A two-dimensional donor with mass ratio 20, odd in z: a lower bound from the local energy, built term by term

An electron moves in the xz plane at distance r from a charge 1 fixed at the origin, and at distance ρ from the z axis. Its mass is 20 along z and 1 across, so throughout, the z terms of ∇² and of products of gradients are divided by 20. E is the lowest level that is odd in z. In the crystal's effective atomic units
  H = −∇²/2 + V, with V = −1/r.
A large variational calculation gives E ≈ −1.56669 (computed), and the continuum for this symmetry starts at 0. The task is to prove a lower bound without a basis set.

The configurations are 0 ≤ ρ ≤ r. The lowest state is unique and has no nodes beyond those that its symmetry forces, so it is χ times a function of r and ρ², where χ = z. As ∇²χ = 0, ∇²(χf) = χΔf, where Δf = ∇²f + 2∇χ·∇f/χ. Then, off the axis,
  |∇r|² = 1/20 + 19ρ²/(20r²), |∇ρ|² = 1, ∇r·∇ρ = ρ/r, Δr = 11/(10r) − 19ρ²/(20r³), Δρ = 0.

The local energy of φ = χ exp(−S) is
  W = Hφ/φ = V + ΔS/2 − |∇S|²/2.
For any state ψ of this form, integration by parts gives ⟨ψ|H − W|ψ⟩ = ∫|∇ψ − ψ∇φ/φ|²/2 ≥ 0, so E ≥ inf W (Barta's inequality). Here S must be finite inside the region. It may have cusps, but no kink across a line, which would add a delta function to W. W is concave in the coefficients of S, so optimizing them is a convex problem with one constraint for each configuration, and only a few constraints are active. Adding a multiple of f to S changes W at the rate Δf/2 − ∇S·∇f. It can raise the best bound by at most its coefficient times the sum of these rates, weighted by the active constraints' Lagrange multipliers. Limits are for ε → 0⁺. Where W diverges, the constraint is that its leading coefficient is not negative, and the rates are those of that coefficient. The rates use the printed coefficients. Multipliers and optimized values are only computed. The multipliers add up to 1, apart from those where W diverges, and negligible ones are left out. “Proved” means that W ≥ the bound, with its denominators cleared, was verified rigorously for all configurations by Bernstein subdivision. Proved bounds are rounded down, and the gaps and their percentages come from the bounds and E as printed.

Start with S = αr, for which
  W = (11α − 20)/(20r) − 19αρ²/(40r³) − α²/40 − 19α²ρ²/(40r²).
With α = 13.4, E ≥ −90 is proved, which leaves a gap of 88 to the computed E.
At the optimum, the active constraints are:
  (1) r = 0.5, ρ = 0.5 (perpendicular to the axis): W = −α²/2 + 3α/20 − 2, multiplier 1
  (2) r = ε, ρ = ε (at the origin, perpendicular to the axis): εW → 3α/40 − 1, multiplier 180
Constraint (1) lies on r = ρ, where
  W = (3α − 40)/(40ρ) − α²/2.

Each new term comes from a scan of simple ones, with constants sized from the variational wave function. Every candidate in turn is added, with all the coefficients roughly optimized, and one is picked by how much of the gap it closes, with a penalty for a long Δf. The other candidates shown are sampled afterwards, favouring those that gain, but leaving out any that beat it or nearly tie. Pairs of the candidates shown are tried too, though some may be skipped. A pair is kept only if it looks clearly better than those tried that include the term picked and have no tiny coefficient. The search also tries dropping a term that it added earlier, or changing any constant in it. These tries are reported only when they are adopted.

Round 1. About 35 candidates are tried for a term βf, including these:
  f = ρ²/r, Δf = 2/r − 5ρ²/r³ + 57ρ⁴/(20r⁵).
  f = ρ⁴/r³, Δf = 12ρ²/r³ − 267ρ⁴/(10r⁵) + 57ρ⁶/(4r⁷).
  f = ρ⁴/r², Δf = 12ρ²/r² − 179ρ⁴/(10r⁴) + 38ρ⁶/(5r⁶). It makes ε²W → −2β² at r = 1/ε, ρ = 1/ε, so β = 0.
  f = ρ², Δf = 2. It makes ε²W → −2β² at r = 1/ε, ρ = 1/ε, so β = 0.
  f = ln(1 + ρ²), Δf = 2/(1 + ρ²) − 4ρ²/(1 + ρ²)².
  f = ρ²/(r(2 + r)), Δf = 2/(r(2 + r)) − 5ρ²/(r³(2 + r)) + 57ρ⁴/(20r⁵(2 + r)) − 5ρ²/(r²(2 + r)²) + 57ρ⁴/(20r⁴(2 + r)²) + ρ²/(10r(2 + r)³) + 19ρ⁴/(10r³(2 + r)³).
With all the coefficients optimized again:
  f | rates at (1), (2) | weighted sum | best β | bound
  ρ²/r | −14, −0.075 | −28 | −4.1 | −13
  ρ⁴/r³ | −14, −0.23 | −55 | −2.1 | −12
  ln(1 + ρ²) | −10, 0 | −10 | no gain (meaning under about 1% of what is left to gain)
  ρ²/(r(2 + r)) | −4.5, −0.038 | −11 | −8.2 | −43
Keep ρ⁴/r³, so that S = αr + βρ⁴/r³.
With β = −2.1 and α = 7.1, E ≥ −12.5 is proved, which leaves a gap of 11.
At the optimum, the active constraints are:
  (1) r = 0.6, ρ = 0.6 (perpendicular to the axis): W = −α²/2 − αβ − β²/2 + α/8 − 3β/8 − 5/3, multiplier 1
  (2) r = 1.5ε, ρ = ε (at the origin, at 42° to the axis): εW → 61α/270 + 1592β/3645 − 2/3, multiplier 18
  (3) r = ε, ρ = ε (at the origin, perpendicular to the axis): εW → 3α/40 − 9β/40 − 1, multiplier 11

Round 2. About 35 candidates are tried for a term γf, including these:
  f = ρ²/(r(0.2 + r)), Δf = 2/(r(0.2 + r)) − 5ρ²/(r³(0.2 + r)) + 57ρ⁴/(20r⁵(0.2 + r)) − 5ρ²/(r²(0.2 + r)²) + 57ρ⁴/(20r⁴(0.2 + r)²) + ρ²/(10r(0.2 + r)³) + 19ρ⁴/(10r³(0.2 + r)³).
  f = ln(0.03 + r² − ρ²), Δf = 3/(10(0.03 + r² − ρ²)) − r²/(5(0.03 + r² − ρ²)²) + ρ²/(5(0.03 + r² − ρ²)²).
  f = ρ²/r.
  f = ρ⁴/(r³(0.2 + r)), Δf = 12ρ²/(r³(0.2 + r)) − 267ρ⁴/(10r⁵(0.2 + r)) + 57ρ⁶/(4r⁷(0.2 + r)) − 44ρ⁴/(5r⁴(0.2 + r)²) + 133ρ⁶/(20r⁶(0.2 + r)²) + ρ⁴/(10r³(0.2 + r)³) + 19ρ⁶/(10r⁵(0.2 + r)³).
With all the coefficients optimized again:
  f | rates at (1), (2), (3) | weighted sum | best γ | bound
  ρ²/(r(0.2 + r)) | −2.2, 0.57, −0.38 | 3.9 | no gain
  ln(0.03 + r² − ρ²) | 5, 0, 0 | 5 | no gain
  ρ²/r | −5.1, 0.11, −0.075 | −3.9 | −2.7 | −6.0
  ρ⁴/(r³(0.2 + r)) | −2.5, 2.2, −1.1 | 25 | 0.20 | −11.1
Keep ρ²/r, so that S = αr + βρ⁴/r³ + γρ²/r.
With γ = −2.7, β = −1.12 and α = 7.3, E ≥ −6.1 is proved, which leaves a gap of 4.5.
At the optimum, the active constraints are:
  (1) r = 0.6, ρ = 0.6 (perpendicular to the axis): multiplier 1
  (2) r = 1.76ε, ρ = 0.76ε (at the origin, at 26° to the axis): the coefficient of 1/ε in W, multiplier 12
  (3) r = ε, ρ = ε (at the origin, perpendicular to the axis): εW → 3α/40 − 9β/40 − 3γ/40 − 1, multiplier 3.7

Round 3. About 35 candidates are tried for a term δf, including these:
  f = ρ⁶/r⁵, Δf = 30ρ⁴/r⁵ − 64ρ⁶/r⁷ + 133ρ⁸/(4r⁹).
  f = ln(0.1 + r²), Δf = 23/(10(0.1 + r²)) − r²/(5(0.1 + r²)²) − 19ρ²/(5(0.1 + r²)²).
  f = r²/(0.2 + r), Δf = 23/(10(0.2 + r)) − 13r/(10(0.2 + r)²) − 57ρ²/(20r(0.2 + r)²) + r²/(10(0.2 + r)³) + 19ρ²/(10(0.2 + r)³).
  f = rρ²/(0.1 + r²), Δf = 2r/(0.1 + r²) + 51ρ²/(10r(0.1 + r²)) − 19ρ⁴/(20r³(0.1 + r²)) − 21rρ²/(2(0.1 + r²)²) − 19ρ⁴/(5r(0.1 + r²)²) + 2r³ρ²/(5(0.1 + r²)³) + 38rρ⁴/(5(0.1 + r²)³).
With all the coefficients optimized again:
  f | rates at (1), (2), (3) | weighted sum | best δ | bound
  ρ⁶/r⁵ | −4.1, 0.19, −0.38 | −3.2 | −0.75 | −4.3
  ln(0.1 + r²) | −10, 0, 0 | −10 | no gain
  r²/(0.2 + r) | −3.1, 0, 0 | −3.1 | −1.0 | −4.9
  rρ²/(0.1 + r²) | −4.0, 0, 0 | −4 | no gain
Keep ρ⁶/r⁵, so that S = αr + βρ⁴/r³ + γρ²/r + δρ⁶/r⁵.
With δ = −0.7, γ = −2.6, β = −0.3 and α = 6.55, E ≥ −4.4 is proved, which leaves a gap of 2.8.
At the optimum, the active constraints are:
  (1) r = 0.6, ρ = 0.6 (perpendicular to the axis): multiplier 1
  (2) r = 1.58ε, ρ = ε (at the origin, at 39° to the axis): the coefficient of 1/ε in W, multiplier 7.4
  (3) r = ε, ρ = 0 (at the origin, along the axis): εW → 0.55α + γ − 1, multiplier 2
  (4) r = ε, ρ = ε (at the origin, perpendicular to the axis): εW → 3α/40 − 9β/40 − 3γ/40 − 3δ/8 − 1, multiplier 0.24

Round 4. The term ρ⁴/r³ now adds little, as the others alone can reach −4.35.
Drop it, so that S = αr + γρ²/r + δρ⁶/r⁵.
With δ = −0.9, γ = −2.5 and α = 6.37, E ≥ −4.5 is proved, which leaves a gap of 2.9.
At the optimum, the active constraints are:
  (1) r = 0.6, ρ = 0.6 (perpendicular to the axis): multiplier 1
  (2) r = 1.47ε, ρ = ε (at the origin, at 43° to the axis): the coefficient of 1/ε in W, multiplier 6.6
  (3) r = ε, ρ = 0 (at the origin, along the axis): εW → 0.55α + γ − 1, multiplier 2.4
  (4) r = ε, ρ = ε (at the origin, perpendicular to the axis): εW → 3α/40 − 3γ/40 − 3δ/8 − 1, multiplier 0.14

Round 5. About 35 candidates are tried for a term βf, including these:
  f = ρ²/(r(0.5 + r)), Δf = 2/(r(0.5 + r)) − 5ρ²/(r³(0.5 + r)) + 57ρ⁴/(20r⁵(0.5 + r)) − 5ρ²/(r²(0.5 + r)²) + 57ρ⁴/(20r⁴(0.5 + r)²) + ρ²/(10r(0.5 + r)³) + 19ρ⁴/(10r³(0.5 + r)³).
  f = ρ⁴/(r³(0.5 + r)), Δf = 12ρ²/(r³(0.5 + r)) − 267ρ⁴/(10r⁵(0.5 + r)) + 57ρ⁶/(4r⁷(0.5 + r)) − 44ρ⁴/(5r⁴(0.5 + r)²) + 133ρ⁶/(20r⁶(0.5 + r)²) + ρ⁴/(10r³(0.5 + r)³) + 19ρ⁶/(10r⁵(0.5 + r)³).
  f = ρ². It makes ε²W → −2β² at r = 1/ε, ρ = 1/ε, so β = 0.
  f = ρ⁴/(r³(0.2 + r)).
  f = ln(1 + ρ²).
  f = rρ²/(0.3 + r²), Δf = 2r/(0.3 + r²) + 51ρ²/(10r(0.3 + r²)) − 19ρ⁴/(20r³(0.3 + r²)) − 21rρ²/(2(0.3 + r²)²) − 19ρ⁴/(5r(0.3 + r²)²) + 2r³ρ²/(5(0.3 + r²)³) + 38rρ⁴/(5(0.3 + r²)³).
With all the coefficients optimized again:
  f | rates at (1), (2), (3), (4) | weighted sum | best β | bound
  ρ²/(r(0.5 + r)) | −1.8, 0.20, 2, −0.15 | 4.3 | 0.49 | −2.81
  ρ⁴/(r³(0.5 + r)) | −2.0, 0.85, 0, −0.45 | 3.5 | 0.44 | −3.40
  ρ⁴/(r³(0.2 + r)) | −1.9, 2.1, 0, −1.1 | 12 | 0.15 | −3.55
  ln(1 + ρ²) | −2.3, 0, 0, 0 | −2.3 | no gain
  rρ²/(0.3 + r²) | −2.8, 0, 0, 0 | −2.8 | −0.85 | −3.08
Keep ρ²/(r(0.5 + r)), so that S = αr + γρ²/r + δρ⁶/r⁵ + βρ²/(r(0.5 + r)).
With β = 0.5, δ = −1.4, γ = −4.4 and α = 8.12, E ≥ −2.85 is proved, which leaves a gap of 1.3.
At the optimum, the active constraints are:
  (1) r = 0.31, ρ = 0.31 (perpendicular to the axis): multiplier 0.54
  (2) r = 0.09, ρ = 0.06 (at 42° to the axis): multiplier 0.24
  (3) r = 0.17, ρ = 0 (along the axis): W = −α²/40 + 55α/17 + 10000β/1139 + 100γ/17 − 100/17, multiplier 0.22
Constraint (3) lies on ρ = 0, where
  W = (11α + 20γ − 20)/(20r) − α²/40 + β/(r(0.5 + r)).

Round 6. About 30 candidates are tried for a term ηf, including these:
  f = ln(0.03 + r² − ρ²).
  f = ρ²/(r(0.2 + r)).
  f = ρ⁴/r². It makes ε²W → −2η² at r = 1/ε, ρ = 1/ε, so η = 0.
  f = ρ⁴/(0.3 + r²), Δf = 12ρ²/(0.3 + r²) − 183ρ⁴/(10(0.3 + r²)²) + 2r²ρ⁴/(5(0.3 + r²)³) + 38ρ⁶/(5(0.3 + r²)³). It makes ε²W → −2η² at r = 1/ε, ρ = 1/ε, so η = 0.
  f = ρ⁴/r³.
  f = ρ⁴/(r³(0.2 + r)).
One more from the sample is left out, because its weighted sum of rates is unreliable.
With all the coefficients optimized again:
  f | rates at (1), (2), (3) | weighted sum | best η | bound
  ln(0.03 + r² − ρ²) | 5, 2.5, −0.63 | 3.2 | 0.34 | −2.38
  ρ²/(r(0.2 + r)) | −4.35, −5.23, 15.9 | −0.11 | no gain
  ρ⁴/r³ | −3.4, 6.7, 0 | −0.23 | −0.21 | −2.79
  ρ⁴/(r³(0.2 + r)) | −5.3, 17, 0 | 1.2 | 0.038 | −2.79
Keep ln(0.03 + r² − ρ²), so that S = αr + γρ²/r + δρ⁶/r⁵ + βρ²/(r(0.5 + r)) + η ln(0.03 + r² − ρ²).
With η = 0.3, β = 0.45, δ = −1.06, γ = −3.56 and α = 6.81, E ≥ −2.41 is proved, which leaves a gap of 0.84.
At the optimum, the active constraints are:
  (1) r = 0.259, ρ = 0.172 (at 42° to the axis): multiplier 0.3
  (2) r = 0.29, ρ = 0 (along the axis): multiplier 0.29
  (3) r = 1/ε + ε, ρ = 1/ε (far away, perpendicular to the axis): W → −α²/2 − αγ − αδ − γ²/2 − γδ − δ²/2 − 2000η²/41209 + 1045η/41209, multiplier 0.27
  (4) r = 0.09, ρ = 0.09 (perpendicular to the axis): multiplier 0.14
  (5) r = 1.47ε, ρ = ε (at the origin, at 43° to the axis): the coefficient of 1/ε in W, multiplier 1.4

Round 7. About 30 candidates are tried for a term ζf, including these:
  f = r²ρ²/(1 + r²), Δf = (20r² + 103ρ² + 40r⁴ + 99r²ρ² − 76ρ⁴ + 20r⁶)/(10(1 + r²)³). It makes ε²W → −2ζ² at r = 1/ε, ρ = 1/ε, so ζ = 0.
  f = r²/(2 + r), Δf = 23/(10(2 + r)) − 13r/(10(2 + r)²) − 57ρ²/(20r(2 + r)²) + r²/(10(2 + r)³) + 19ρ²/(10(2 + r)³).
  f = ln(0.2 + ρ²), Δf = 2/(0.2 + ρ²) − 4ρ²/(0.2 + ρ²)².
  f = r/(0.1 + ρ²), Δf = 11/(10r(0.1 + ρ²)) − 19ρ²/(20r³(0.1 + ρ²)) − 2r/(0.1 + ρ²)² − 4ρ²/(r(0.1 + ρ²)²) + 8rρ²/(0.1 + ρ²)³. It makes ε²W → −80000ζ²/2401 at r = 1/ε + 0.5, ρ = 0.5, so ζ = 0.
  f = ρ²/(r(0.2 + r)).
  f = ρ⁴/r². It makes ε²W → −2ζ² at r = 1/ε, ρ = 1/ε, so ζ = 0.
With all the coefficients optimized again:
  f | rates at (1), (2), (3), (4), (5) | weighted sum | best ζ | bound
  r²/(2 + r) | 0.26, 0.37, −2.2, 0.27, 0 | −0.37 | −0.81 | −2.21
  ln(0.2 + ρ²) | 1.9, 5, 0, 2.0, 0 | 2.3 | 0.13 | −2.16
  ρ²/(r(0.2 + r)) | −3.1, 7.0, 0, −19, 0.50 | −0.86 | −0.082 | −2.32
Keep ln(0.2 + ρ²), so that S = αr + γρ²/r + δρ⁶/r⁵ + βρ²/(r(0.5 + r)) + η ln(0.03 + r² − ρ²) + ζ ln(0.2 + ρ²).
With ζ = 0.13, η = 0.3, β = 0.5, δ = −1.03, γ = −3.7 and α = 6.75, E ≥ −2.18 is proved, which leaves a gap of 0.61.

In all, S = 6.75r − 3.7ρ²/r − 1.03ρ⁶/r⁵ + 0.5ρ²/(r(0.5 + r)) + 0.3 ln(0.03 + r² − ρ²) + 0.13 ln(0.2 + ρ²)
gives E ≥ −2.18. The gap is 0.69% of the first one, and 39% of the binding energy. Optimized, all the terms give −2.16, and leaving out one that was added earlier would give:
  without ρ²/r: −14.6
  without ρ⁶/r⁵: −7.5
  without ρ²/(r(0.5 + r)): −4.4
  without ln(0.03 + r² − ρ²): −2.81